Second-order bounds on the C1–C2 π bond order in tropothione

Tropothione, C₇H₆S, is the planar ring C(S)–CH–CH–CH–CH–CH–CH, numbered 1 to 7 in that order, with S8 on C1. The ring atoms lie on a circle in the yz plane, with z pointing from its centre to C1 and numbers increasing from +z towards +y, and outside bonds are radial. Its bonds, and their symmetric copies, are C1–C2 = 1.45, C2–C3 = 1.37, C3–C4 = 1.43, C4–C5 = 1.37, C1–S8 = 1.68 and C–H = 1.09 Å. Ĥ is the Coulomb Hamiltonian of 8 π electrons (56 more are frozen) in 8 orbitals: π₁² π₂² π₃² π₄² of Hartree–Fock (RHF) in cc-pVDZ, and the 4 virtual π combinations closest to the STO-3G space. Its rounded integrals define a finite-basis problem, not the continuum one. Energies are in Eh, with totals counted from E(RHF) = −666.065 Eh. The Fock levels are π₁ −0.523, π₂ −0.423 (26% on C1), π₃ −0.406 (27% each on C3 and C6), π₄ −0.283 (49% on S8), π₅ 0.114 (32% on C1), π₆ 0.124 (24% each on C2 and C7), π₇ 0.384 (28% on C1) and π₈ 0.390 (26% each on C4 and C5). Percentages are uncertified weights of orbitals on atoms and, below, of vectors in excitations i → a of the RHF determinant (only the largest are listed).

ψ is the lowest of 900 ¹A₁ states (in C₂v), and A is the C1–C2 π bond order, ½(u†v + v†u) summed over spin, for their atomic p_x orbitals u and v, averaged over its C₂v images. Operators are projected on these states. Atomic orbitals are the valence STO-3G functions, projected on the active orbitals and Löwdin-orthogonalized. Enclose ⟨A⟩ in ψ with a width quadratic in the error of the trial states φ: Ritz vectors in the Hartree–Fock determinant's Krylov spaces. A sharp floor under the second level may be used. Bounds are rounded outwards. Widths are taken from the printed bounds; other table entries, intermediate steps and diagnostics use unrounded values.

As exceptions, shares of the width and ratios quoted in the text come from the printed numbers. The bound s on the sine of φ's angle to ψ is rounded up.

The one-electron matrix of A has the rounded eigenvalues −0.354, 0 (×6), 0.354. Filling the unrounded ones from either end with 4 pairs gives A₋ = −0.71 ≤ A ≤ A₊ = 0.71. The second ¹A₁ level (65% π₄ → π₅), rounded down, is β = 0.123. A verified Cholesky factorization of Ĥ − β plus a rank-one term proves that only ψ lies below it (this step needs the whole matrix, and is not timed below). Let E and a be the means in φ, r = (Ĥ − E)φ, σ = ‖r‖ and f = (A − a)φ. By Temple and Eckart, the sine of φ's angle to ψ is at most s = σ/√(σ² + (β − E)²).

For x ⊥ φ, subtracting [Ĥ, |x⟩⟨φ| − |φ⟩⟨x|] from A leaves ⟨A⟩ unchanged since ψ is an eigenstate (the hypervirial theorem). In φ, the mean becomes a′ = a − 2⟨r, x⟩ and the spread ρ = ‖f − Kx‖, where K is Ĥ − E projected off φ. Splitting ψ along and across φ then puts ⟨A⟩ between a′ ∓ 2sρ + s²(A∓ − a′ ∓ 2σ‖x‖), and solving Kx ≈ f removes the term linear in s.

Krylov 8 has E = −0.0908 and σ = 0.007654, so s = 0.007654/√(0.007654² + 0.2138²) ≈ 0.0358. It has a = 0.38970, ‖f‖ = 0.3137 and ⟨r, f⟩ = 0.000253. On f, K has mean 0.47668 and root mean square 0.54557, so the best multiple is x = (0.47668/0.54557²) f = 1.60 f, with ρ = 0.3137×√(1 − (0.47668/0.54557)²) ≈ 0.153. With x minimizing ρ among m vectors f, Kf, …:
m | ms | ρ | ‖x‖ | a′ | 2sρ | lower | upper
0 | – | 0.314 | 0 | 0.38970 | 0.0224 | 0.365 | 0.413
1 | 6 | 0.153 | 0.502 | 0.38889 | 0.0109 | 0.376 | 0.401
2 | 22 | 0.0759 | 0.752 | 0.38811 | 0.00543 | 0.381 | 0.394
4 | 39 | 0.0285 | 0.868 | 0.38784 | 0.00204 | 0.3843 | 0.3904
8 | 58 | 0.00509 | 0.902 | 0.38760 | 0.000364 | 0.3858 | 0.3884
16 | 81 | 6.59×10⁻⁵ | 0.905 | 0.38753 | 4.72×10⁻⁶ | 0.3861 | 0.3880

At m = 16 the bounds are 0.38753 − 4.72×10⁻⁶ − 0.00128×(1.098 + 0.014) and 0.38753 + 4.72×10⁻⁶ + 0.00128×(0.322 + 0.014). The two terms in ρ are then 0.50% of the width, against 93% at m = 0. The last x is 24% π₄ → π₅, 20% π₄ → π₇ and 17% π₁ → π₅, and its largest contribution to a′ − a is −0.0020 (π₄ → π₅).

Diagonalization gives 0.387536, from which these errors are counted. Each row uses the first m within 15% of its best width, and the last column divides its width by 0.0358, the distance from RHF's 0.4233 to the uncertified true 0.3875 (A₋ or A₊ marks a bound no better than that):
φ | dimension | σ | s | error of a | of the last a′ | width at m = 0 | m used | lower | upper | relative width
RHF | 1 | 0.256 | 0.902 | 0.036 | −0.012 | 1.4 | 0 | A₋ | A₊ | 40
Krylov 2 | 2 | 0.114 | 0.498 | 0.021 | −0.0012 | 0.88 | 4 | 0.03 | 0.56 | 15
Krylov 4 | 4 | 0.0378 | 0.176 | 0.012 | −0.00051 | 0.27 | 8 | 0.349 | 0.402 | 1.5
Krylov 6 | 6 | 0.0181 | 0.0845 | 0.0061 | −6.9×10⁻⁵ | 0.12 | 16 | 0.379 | 0.391 | 0.34
Krylov 8 | 8 | 0.00765 | 0.0358 | 0.0022 | −1.5×10⁻⁶ | 0.048 | 16 | 0.3861 | 0.3880 | 0.053
Krylov 12 | 12 | 0.00112 | 0.00524 | 0.00010 | 4.1×10⁻⁷ | 0.0067 | 16 | 0.387506 | 0.387547 | 0.0011

For RHF the commutator gains less than 15%. From Krylov 2 to Krylov 12, s falls 95-fold, the plain width 130-fold and the corrected one 13000-fold. The RHF value, 0.4233145, is first excluded by Krylov 4, and Krylov 12 proves that correlation in this space lowers ⟨A⟩ by 0.035767 to 0.035809. Of the uncertified shift, −0.0358, changes of occupation (chiefly π₂ −0.064, π₃ −0.074, π₄ −0.100, π₅ +0.093 and π₆ +0.106) supply −0.0159. The other −0.0199 is off-diagonal, A_pq times the density matrix, with its largest term from π₄–π₅ (2×0.0867×(−0.103) ≈ −0.018).